The Ising ferromagnet in a field on a three-dimensional net with coordination 2, 3 and 4, from its Lee–Yang zeros

The infinite net has sites A to E in each cell (r₁,r₂,r₃). The bonds are A–D, A–D(0,0,−1), A–E, A–E(0,0,−1), B–C, B–D, B–E(0,−1,0), C–D(1,0,0) and their translates, where a bare letter means cell 0. Relative to all spins up, each bond of unlike spins has weight u = e^(−2βJ) = 1/3, and each down spin z = e^(−2βh) = 2/3. Bound p = lim (ln Z)/N per site.

Bounds are rounded outwards (lower ones down, upper ones up), and the table's gaps come from the printed numbers.

By Lee and Yang all zeros lie at z = e^(iθ), so p is the mean of g(x) = ½ ln(1/9 + (2/3)x) over x = 2 − 2cos θ in [0, 4], and g's derivatives alternate in sign. The cluster expansion p = Σ bₖzᵏ gives cₖ = ⟨cos kθ⟩ = −k bₖ, and then ⟨x⟩ = 2 − 2c₁, ⟨x²⟩ = 6 − 8c₁ + 2c₂, and so on.

A cell has one site of coordination 2, two sites of coordination 3 and two sites of coordination 4, eight bonds, no triangles and one four-ring. Expanding the density of down spins on Weitz's tree of self-avoiding walks gives, per cell of five sites:
5b₁ = u² + 2u³ + 2u⁴, so c₁ = −17/405
5b₂ = u³ + (3/2)u⁴ + 2u⁵ − u⁶ − 3u⁷ − 3u⁸, so c₂ = −53/2187
5b₃ = u⁴ + 2u⁵ + (7/3)u⁶ − 11u⁸ − (34/3)u⁹ + 2u¹⁰ + 10u¹¹ + (20/3)u¹², so c₃ ≈ −0.01298
5b₄ = u⁵ + (9/2)u⁶ + 5u⁷ − (1/4)u⁸ − 28u⁹ − 46u¹⁰ + 10u¹¹ + (145/2)u¹² + 47u¹³ − (29/2)u¹⁴ − 35u¹⁵ − (35/2)u¹⁶, so c₄ ≈ −0.008441
5b₅ = 2u⁶ + 5u⁷ + 26u⁸ − 5u⁹ − (559/5)u¹⁰ − 130u¹¹ + 57u¹² + 328u¹³ + 271u¹⁴ − (783/5)u¹⁵ − 377u¹⁶ − 167u¹⁷ + 83u¹⁸ + 126u¹⁹ + (252/5)u²⁰, so c₅ ≈ −0.006460
5b₆ = 2u⁷ + (43/2)u⁸ + (178/3)u⁹ − 23u¹⁰ − 365u¹¹ − (881/2)u¹² + 410u¹³ + 1386u¹⁴ + (2933/3)u¹⁵ − (1917/2)u¹⁶ − 2398u¹⁷ − (3589/3)u¹⁸ + 1228u¹⁹ + 1787u²⁰ + 548u²¹ − 423u²² − 462u²³ − 154u²⁴, so c₆ ≈ −0.005400
The next cₖ are about −0.00484, −0.00424, −0.00368, −0.00319, −0.00277, −0.00242, −0.00212, −0.00188.

For k = 0, 1, …, the moments mₖ = ⟨xᵏ⟩ begin 1, 844/405, 68752/10935, then about 20.9944, 73.5349, 264.825. The means of (4 − x)xᵏ begin 776/405, 4480/2187, then about 4.15493, 10.4427, 29.3140. These means, and the rules and series below, use the unrounded cₖ.

A Gauss, Radau or Lobatto rule replaces the spectrum by a few weighted nodes with the same moments up to order K, fixing none, one or both ends of x's range as nodes. The others are the roots of a polynomial that is orthogonal under the weight which vanishes at those ends. The rule integrates a Hermite interpolant of g, whose remainder has one sign, so rules with a node at 0 give lower bounds and the others upper bounds.
K = 1: Lobatto gives (194/405) g(0) + (211/405) g(4) ≈ −0.5262 + 0.2661, so p ≥ −0.261.
   Gauss gives g(844/405), so p ≤ 0.203.
K = 2: Radau gives 0.3093 g(0) + 0.6907 g(3.017) ≈ −0.340 + 0.260, so p ≥ −0.080.
   Radau gives 0.6537 g(1.069) + 0.3463 g(4) ≈ −0.063 + 0.177, so p ≤ 0.114.
K = 3: Lobatto gives 0.2265 g(0) + 0.51222 g(2.0283) + 0.2613 g(4) ≈ −0.249 + 0.098 + 0.133, so p ≥ −0.018.
   Gauss, from the roots of x² − 4.059x + 2.171, gives 0.4804 g(0.6338) + 0.5196 g(3.425) ≈ −0.151 + 0.227, so p ≤ 0.076.
K = 4: Radau, from the roots of x² − 5.033x + 5.111, gives 0.17793 g(0) + 0.4042 g(1.411) + 0.4179 g(3.622) ≈ −0.1955 + 0.0102 + 0.1936, so p ≥ 0.008.
   Radau, from the roots of x² − 3.0539x + 1.0965, gives 0.3774 g(0.4156) + 0.4137 g(2.638) + 0.2089 g(4) ≈ −0.1786 + 0.1295 + 0.1067, so p ≤ 0.058.

Gaps are relative to the last row's midpoint, p ≈ 0.0354, and some odd K are skipped.
K | p ≥ | p ≤ | gap/p
5 | 0.020 | 0.048 | 79%
6 | 0.027 | 0.043 | 45%
7 | 0.0307 | 0.0397 | 25%
8 | 0.0326 | 0.0380 | 15%
10 | 0.0344 | 0.0364 | 5.6%
12 | 0.03503 | 0.03576 | 2.1%
14 | 0.03525 | 0.03554 | 0.82%
These rules and 14 exact moments took 9 s. Up to K = 3 the lower rules don't beat the trivial p ≥ 0. The cluster expansion begins with about 0.027984 + 0.0053854 + 0.0012816 + 0.00041683 ≈ 0.03507. Over a range of z, until the bounds grow wide, K = 8 gives:
z | p ≥ | p ≤
1/10 | 0.004323 | 0.004324
1/4 | 0.011328 | 0.011329
1/2 | 0.02454 | 0.02496
2/3 | 0.0326 | 0.0380

The magnetization is M = ⟨(5/9)/(1/9 + (2/3)x)⟩. That function's derivatives have the opposite signs, so the K = 14 rules swap sides and give 0.9034 ≤ M ≤ 0.9117. Using only |cₖ| ≤ 1 beyond order 14 would leave a gap of 0.00082 in p, 2.8 times the one in the row K = 14.